Ground-state bootstrap of two planar rotors with chiral coupling

The angles φⱼ have period 2π, and nⱼ = −i ∂/∂φⱼ has no cut-off. H = n₁² + 2n₂² + V, with
  V = −2 cos 2φ₁ + 2 sin(φ₁ − φ₂) + 2 cos 2φ₂.
Bound the ground energy E₀ on both sides.

Bounds are rounded outwards (lower ones down, upper ones up). Gaps and growth factors come from the printed numbers.

The ground state is invariant under (φ₁, φ₂) → (−φ₁, −φ₂ + π) and (φ₁, φ₂) → (φ₁ + π, φ₂ + π). For an angle θ, write i[H, θ] = 2κm with [θ, m] = i, and V′ = i[m, V]. The stationarity of m sin tθ is the recursion 2κt⟨m cos tθ m⟩ = ⟨V′ sin tθ⟩ − ½κt³⟨cos tθ⟩. For instance, at t = 1:
  θ = 2φ₁: κ = 4, m = 0.5n₁, V′ = 2 sin 2φ₁ + cos(φ₁ − φ₂)
    ⟨m cos θ m⟩ = (2 − 4⟨cos 2φ₁⟩ + ⟨sin(φ₁ + φ₂)⟩ − 2⟨cos 4φ₁⟩ + ⟨sin(3φ₁ − φ₂)⟩)/16
  θ = φ₁ − φ₂: κ = 3, m = (n₁ − 2n₂)/3, V′ = (4 sin 2φ₁ + 6 cos(φ₁ − φ₂) + 8 sin 2φ₂)/3
    ⟨m cos θ m⟩ = (−4⟨cos(φ₁ + φ₂)⟩ − 9⟨cos(φ₁ − φ₂)⟩ − 4⟨cos(3φ₁ − φ₂)⟩ + 6⟨sin(2φ₁ − 2φ₂)⟩ + 8⟨cos(φ₁ − 3φ₂)⟩)/36
  θ = 2φ₂: κ = 8, m = 0.5n₂, V′ = −cos(φ₁ − φ₂) − 2 sin 2φ₂
    ⟨m cos θ m⟩ = (−2 − ⟨sin(φ₁ + φ₂)⟩ − 8⟨cos 2φ₂⟩ + ⟨sin(φ₁ − 3φ₂)⟩ + 2⟨cos 4φ₂⟩)/32

For a real periodic F, H is the local energy ε = (H exp F)/exp F plus a positive form in the operators ∂ⱼ − ∂ⱼF. Take
  F = 0.37 cos 2φ₁ − 0.23 sin(φ₁ − φ₂) − 0.22 cos 2φ₂
  ∂₁F = −0.74 sin 2φ₁ − 0.23 cos(φ₁ − φ₂)
  ∂₂F = 0.23 cos(φ₁ − φ₂) + 0.44 sin 2φ₂
  ε = −0.54675 − 0.52 cos 2φ₁ − 0.3726 sin(φ₁ + φ₂) + 1.31 sin(φ₁ − φ₂) + 0.24 cos 2φ₂ + 0.2738 cos 4φ₁ − 0.1702 sin(3φ₁ − φ₂) − 0.07935 cos(2φ₁ − 2φ₂) + 0.2024 sin(φ₁ − 3φ₂) + 0.1936 cos 4φ₂
A sum of squares proves ε ≥ −2.43, so E₀ ≥ −2.43. With more harmonics,
  F = 0.27 cos 2φ₁ + 0.25 sin(φ₁ + φ₂) − 0.53 sin(φ₁ − φ₂) − 0.14 cos 2φ₂ − 0.01 cos 4φ₁ − 0.02 sin(φ₁ − 3φ₂)
  ε = −0.7439 − 1.0309 cos 2φ₁ + 0.167 sin(φ₁ + φ₂) + 0.6514 sin(φ₁ − φ₂) + 0.6733 cos 2φ₂ − 0.0142 cos 4φ₁ + 0.1562 sin(3φ₁ + φ₂) − 0.2962 sin(3φ₁ − φ₂) − 0.09375 cos(2φ₁ + 2φ₂) − 0.44635 cos(2φ₁ − 2φ₂) − 0.1508 sin(φ₁ + 3φ₂) − 0.0832 sin(φ₁ − 3φ₂) + 0.0534 cos 4φ₂ − 0.0216 cos 6φ₁ − 0.01 sin(5φ₁ + φ₂) + 0.0212 sin(5φ₁ − φ₂) + 0.0008 sin(3φ₁ + 3φ₂) − 0.0108 sin(3φ₁ − 3φ₂) − 0.0742 cos(2φ₁ − 4φ₂) + 0.0336 sin(φ₁ − 5φ₂) + 0.0008 cos 8φ₁ + 0.0008 sin(5φ₁ − 3φ₂) − 0.0038 cos(2φ₁ − 6φ₂)
Now ε ≥ −2.04, so E₀ ≥ −2.04.

At level L, an operator O combines products of up to L of V's exponentials, and of up to L − 1 with one nⱼ. Every state has ⟨O†O⟩ ≥ 0, and the ground state is stationary and has ⟨O†[H, O]⟩ ≥ 0 too. The least and greatest ⟨H⟩ that they allow bound E₀, by exactly checked semidefinite duals. The gap is from the lower bound to the best trial energy, relative to the energy gained from V, −E₀ ≈ 1.53.

L | operators | lower, from ⟨O†O⟩ alone | lower | upper | gap | seconds
1 | 9 | −2.06 | −1.91 | none | 0.25 | 0.08
2 | 35 | −1.569 | −1.5411 | 1.37 | 0.0049 | 0.5
3 | 85 | −1.5350 | −1.5335336 | 0.48 | 1.2×10⁻⁶ | 8

Trial states give E₀ ≤ −1.42 (a product state) and E₀ ≤ −1.5335318 (all |nⱼ| ≤ 15). With constraints left out at level 2:

restriction | lower | distance from the best trial energy grows by
no exponential multiplies an nⱼ | −1.605 | ×9.4
only multiples of one term's angle | −1.583 | ×6.5
⟨O†[H, O]⟩ ≥ 0 only at level 1, stationarity kept | −1.564 | ×4.0
no new operator uses φ₁ − φ₂ | −1.614 | ×11
no new operator uses 2φ₂ | −1.589 | ×7.3

The constraints bound other means too. The last two columns are uncertified.

mean of | certified at level 2, with ⟨H⟩ ≤ the trial energy | an optimum of ⟨O†O⟩ ≥ 0 at level 1 | product state
sin(φ₁ − φ₂) | [−0.672, −0.620] | −0.53 | −0.63
cos 2φ₁ | [0.483, 0.535] | 0.58 | 0.55
cos 2φ₂ | [−0.373, −0.340] | −0.49 | −0.38
n₁² | [0.62, 0.75] | 0.51 | 0.81
n₁n₂ | [−0.117, −0.087] | 0.0014 | 0 within 10⁻⁴
n₂² | [0.375, 0.436] | 0.31 | 0.45

Second-order perturbation theory gives −1.417, which is provably too high. The harmonic approximation min V + ½Σω, with min V ≈ −6 and ω ≈ 4.30, 6.44, gives −0.63, which is provably too high.